Gap at charge neutrality of a Dirac cone in a rectangular superlattice with plane group p2mm

In the infinite plane, H = σ·p + U + mσz with p = −i∇ and

U = 0.3 C₁ + 0.2 C₂
m = 0.3
C₁ = cos x
C₂ = cos x cos y

The coordinates are the phases of the reciprocal basis vectors b₁ and b₂, the second anticlockwise of the first, and energies are in units of ħ|b₁| times the cone's velocity. Reciprocal vectors G = (h, j) have integer entries, and |G|² = h² + 1.5j². Number the bands in order as …, −1, 1, …, continuing from the bare cones. Bound Δ = min E₁(k) − max E₋₁(k).

Bounds, including those on ‖W‖ and |k| below, are rounded outwards (lower ones down, upper ones up). Percentages and bounds on Δ come from the printed numbers.

Term-by-term estimates bound the two entries of W = U + mσz: −0.2 ≤ 0.3 + 0.3 C₁ + 0.2 C₂ ≤ 0.8 and −0.8 ≤ −0.3 + 0.3 C₁ + 0.2 C₂ ≤ 0.2. So ‖W‖ ≤ 0.8.

H has no lowest level, so a truncated matrix A gives no bound by itself. In the window |E| < 0.79, and for |k| ≤ 0.791, an omitted wave keeps a margin d = |G| − 0.791 − 0.8 − 0.79. If every d is positive, the omitted block of H − E has an inverse between ±1/d, even while W is being switched on. So by the Schur complement, with N states kept, bands −1 and 1 lie between levels N/2 and N/2 + 1 of A − R and the same levels of A + R, where R = Σ W|p⟩⟨p|W/d over the omitted states. A bound counts only if it falls inside the window. Where a coarse search puts the edges:

states | least d | E₋₁ at Γ, in A | certified | E₁ at Γ, in A | certified
18 | (√4 − 0.791) − 1.59 ≈ −0.38 | −0.2720 | no bound | 0.2720 | no bound
42 | (√9 − 0.791) − 1.59 ≈ 0.62 | −0.27106 | [−0.27112, −0.27099] | 0.27106 | [0.27099, 0.27112]

In A, E₋₁ is too low with 18 states, and E₁ is too high with 18 states. The lattice's symmetries, with the spin turned to match and time reversed for each reflection, leave 1/4 of the zone, a quadrilateral with corners Γ = (0, 0), X = (1/2, 0), Y = (0, 1/2) and S = (1/2, 1/2).

k | bare cones | E₋₁ | E₁
Γ | 0, 0 | [−0.272, −0.270] | [0.270, 0.272]
X | −0.50, 0.50 | [−0.497, −0.494] | [0.494, 0.497]
Y | −0.61, 0.61 | [−0.607, −0.605] | [0.605, 0.607]
S | −0.79, 0.79 | [−0.684, −0.679] | [0.679, 0.684]

A is affine in k. On a triangle, the top Ritz value of A + R in the centre's states up to band −1 is convex, and so greatest at a corner. Six triangles give E₋₁ ≤ −0.215:

corners | top Ritz value there
Γ, (0, 1/4), (1/4, 1/4) | −0.215, −0.369, −0.421
Γ, (1/4, 0), (1/4, 1/4) | −0.222, −0.339, −0.412
(0, 1/4), Y, (1/4, 1/4) | −0.378, −0.589, −0.414
(1/4, 0), X, (1/4, 1/4) | −0.348, −0.478, −0.401
(1/4, 1/4), Y, S | −0.433, −0.559, −0.651
(1/4, 1/4), X, S | −0.437, −0.425, −0.634

For E₁, add to A − R a large multiple of the projector on the centre's states up to band −1. By its rank, the least eigenvalue is still at most the level that bounds E₁. That is concave, and so least at a corner. Six triangles give E₁ ≥ 0.214:

corners | least eigenvalue there
Γ, (0, 1/4), (1/4, 1/4) | 0.214, 0.369, 0.421
Γ, (1/4, 0), (1/4, 1/4) | 0.222, 0.339, 0.411
(0, 1/4), Y, (1/4, 1/4) | 0.378, 0.589, 0.414
(1/4, 0), X, (1/4, 1/4) | 0.348, 0.477, 0.401
(1/4, 1/4), Y, S | 0.433, 0.558, 0.650
(1/4, 1/4), X, S | 0.437, 0.423, 0.632

Conversely, E₋₁ ≥ −0.27112 at Γ and E₁ ≤ 0.27112 there too, so Δ ≤ 0.54224. The slack is the distance to that, as a share of its size. Now bisect the worst cell repeatedly, each half keeping its parent's bound if that is better.

triangles | max E₋₁ ≤ | min E₁ ≥ | Δ ≥ | slack | time
6 + 6 | −0.215 | 0.214 | 0.429 | 21% | 62 ms
24 + 24 | −0.27084 | 0.27084 | 0.54168 | 0.10% | 0.3 s

So 0.54168 ≤ Δ ≤ 0.54224. Discarding the cells whose bounds rule them out puts the maximum within 0.02 of Γ and the minimum within 0.02 of Γ, up to symmetry.